A donor in a prolate valley and a magnetic field

The masses along x, y and z are 1, 1 and 20. In effective atomic units H = ½(p_x + A_x)² + ½(p_y + A_y)² + 0.025p_z² − 1/r, with A = 0.25(−y, x, 0) for a field B = 0.5. Enclose E, the lowest level with L_z = m = −2 and even parity under z → −z, in the 3D continuum.

Bounds are rounded outwards (lower ones down, upper ones up). Gaps and percentages come from the printed numbers.

Without the attraction the spectrum starts at E₀ = 0.25, the lowest Landau level.

Lowering every inverse mass to 0.05 and dropping the harmonic term leaves a Coulomb level with n = 3, so E ≥ −1/(2·0.05·3²) − 0.5 ≥ −1.6112. The kinetic energy contains 0.025(p_x² + p_y² + p_z²) and 0.475(p_x² + p_y²). Each can take part of the charge, as a Coulomb problem in 3 and 2 dimensions with n ≥ 3 and 5/2. Shares in the ratio 0.45 : 5.9375 give E ≥ −1/12.775 − 0.5 ≥ −0.5783. From above, the trial function r² e^(−λr) with nℓ = 3d has ⟨H⟩ = (121/280)λ² − (1/3)λ − 0.5 + 0.375/λ², and λ = 1.1 gives E ≤ −0.0338.

To prove E ≥ ε, show that H − ε has no negative eigenvalue. For a share t of the kinetic energy, write H − ε = [t(p² + λ²)/2 − 1/r] + W. The bracket is diagonal in the Sturmians, which are Coulomb functions with the common exponent λ and ⟨1/r⟩ = 1. Its entries are tλn − 1, with n = radial nodes + ℓ + 1, so only the first few are negative. W is a sum of squares ‖Xψ‖². Projecting each Xψ on a few Sturmians can only lower it, and leaves a finite matrix (Bazley–Fox).

Take t = 0.05, λ = 4.3 and ε = −0.2498, so that W = 0.475|p_x − ip_y − 0.25i(x − iy)|² + 0.0015625(x² + y²) + 0.00005 in this sector, where |X|² means X†X. Drop the last term, which is positive. Let c₁ to c₈ be ψ's coefficients on (nℓ) = 3d, 4d, 5d, 5g, 6d, 6g, 7d, 7g. The bracket is nonnegative on all others, and on these it gives
  −0.355c₁² − 0.14c₂² + 0.075c₃² + 0.075c₄² + 0.29c₅² + 0.29c₆² + 0.505c₇² + 0.505c₈².
Projected on n ≤ 5, the term in |p_x − ip_y − 0.25i(x − iy)|² adds
  4.623(c₁ + 0.4011c₂ − 0.2274c₃ + 0.2770c₄ − 0.1328c₅ + 0.09069c₆ + 0.004790c₇ − 0.002791c₈)²
  + 4.080(c₂ + 0.1230c₃ − 0.02218c₄ − 0.4243c₅ + 0.2911c₆ + 0.01447c₇ − 0.008430c₈)².
The term in x² + y² adds
  7.075e-4(c₁ − (√6/2)c₂ + (√21/7)c₃ − (5√7/42)c₄ − (√14/28)c₅ + (√70/84)c₆)²
  + 0.001061(c₂ − (3√14/7)c₃ + (5√42/189)c₄ + (3√21/14)c₅ − 0.3524c₆ − (√21/21)c₇ + 0.1271c₈)²
  + 6.132e-4(c₃ − (31√6/52)c₅ + (3√6/13)c₇)²
  + 7.097e-4(c₄ − (7√10/26)c₆ + (2√55/65)c₈)²
  + 1.429e-4(c₅ − (2/3)c₇)²
  + 4.573e-4(c₆ − (√22/11)c₈)².
The sum has the diagonal 4.27, 4.69, 0.379, 0.433, 1.11, 0.675, 0.506, 0.505. Eliminating c₈ down to c₁ gives the pivots 0.505, 0.506, 0.674, 0.643, 0.416, 0.139, 0.745, 0.072. With no negative pivots, E ≥ −0.2498.

Now every square is projected on n ≤ N + 1 and ℓ ≤ max ℓ + 1. The upper bound is Rayleigh–Ritz's on n ≤ N, with its own λ, and both are checked in interval arithmetic.
N | max ℓ | functions | λ | t | lower | upper | gap/binding | seconds, given λ
3 | 2 | 1 | 5 | 0.049 | −0.43 | −0.033 | 1.2 | 0.04
4 | 3 | 2 | 4 | 0.049 | −0.25 | −0.059 | 0.58 | 0.03
5 | 4 | 4 | 3.5 | 0.049 | −0.129 | −0.0707 | 0.18 | 0.03
7 | 6 | 9 | 3 | 0.049 | −0.0811 | −0.0774 | 0.011 | 0.03
9 | 8 | 16 | 3 | 0.049 | −0.07925 | −0.07887 | 0.0012 | 0.03
12 | 11 | 30 | 3 | 0.049 | −0.0791350 | −0.079088 | 1.4e-4 | 0.04
16 | 15 | 56 | 3 | 0.049 | −0.07912854 | −0.0791267 | 5.6e-6 | 0.04
22 | 19 | 108 | 4 | 0.037 | −0.079128309 | −0.079128236 | 2.2e-7 | 0.06
The binding energy obeys 0.329128236 ≤ E₀ − E ≤ 0.329128309, and relative gaps use its lower end. The earlier lower bounds fall short of the best upper one by 465% (heaviest mass), 152% (split charge) and 52% (the worked projection).

At N = 12 and ε = −0.0791350, W = 0.4755|p_x − ip_y − 0.25i(x − iy)|² + 0.00153125(x² + y²) + 0.0005p_z² + 0.071885. Without the term in |p_x − ip_y − 0.25i(x − iy)|², the bound is −0.92; without x² + y², the bound is −0.095; without p_z², the bound is −0.07939.

Keeping only the lowest angular momenta, at N = 12 and the same λ, with t searched afresh:
max ℓ | its weight in ψ at N = 22 (uncertified) | lower | upper
2 | 0.8797 | −45 | 0.0
4 | 0.1039 | −0.118 | −0.0760
6 | 0.0141 | −0.07983 | −0.07834
8 | 0.0020 | −0.079205 | −0.07894

The best Ritz function's moments (uncertified), with the first trial's in brackets, are ⟨1/r⟩ ≈ 0.363 (0.367), ⟨x² + y²⟩ ≈ 9.64 (9.92), ⟨z²⟩ ≈ 0.513 (1.65), ⟨p_x² + p_y²⟩ ≈ 0.941 (1.04) and ⟨p_z²⟩ ≈ 0.494 (0.173).

Other levels, bounded the same way:
sector | level | lower | upper | level − E ≥ | ≤
m = 0, even in z | 1 | −1.02742 | −1.02738 | −0.94830 | −0.94825
m = 0, odd in z | 1 | −0.46185 | −0.46184 | −0.38273 | −0.38271
m = −1, even in z | 1 | −0.21375 | −0.21374 | −0.13463 | −0.13461

Varying B:
B | E₀ | binding at least | at most
0.15 | 0.075 | 0.19535 | 0.19536
0.35 | 0.175 | 0.28086 | 0.28087
0.5 | 0.25 | 0.32912 | 0.32913
0.7 | 0.35 | 0.38298 | 0.38302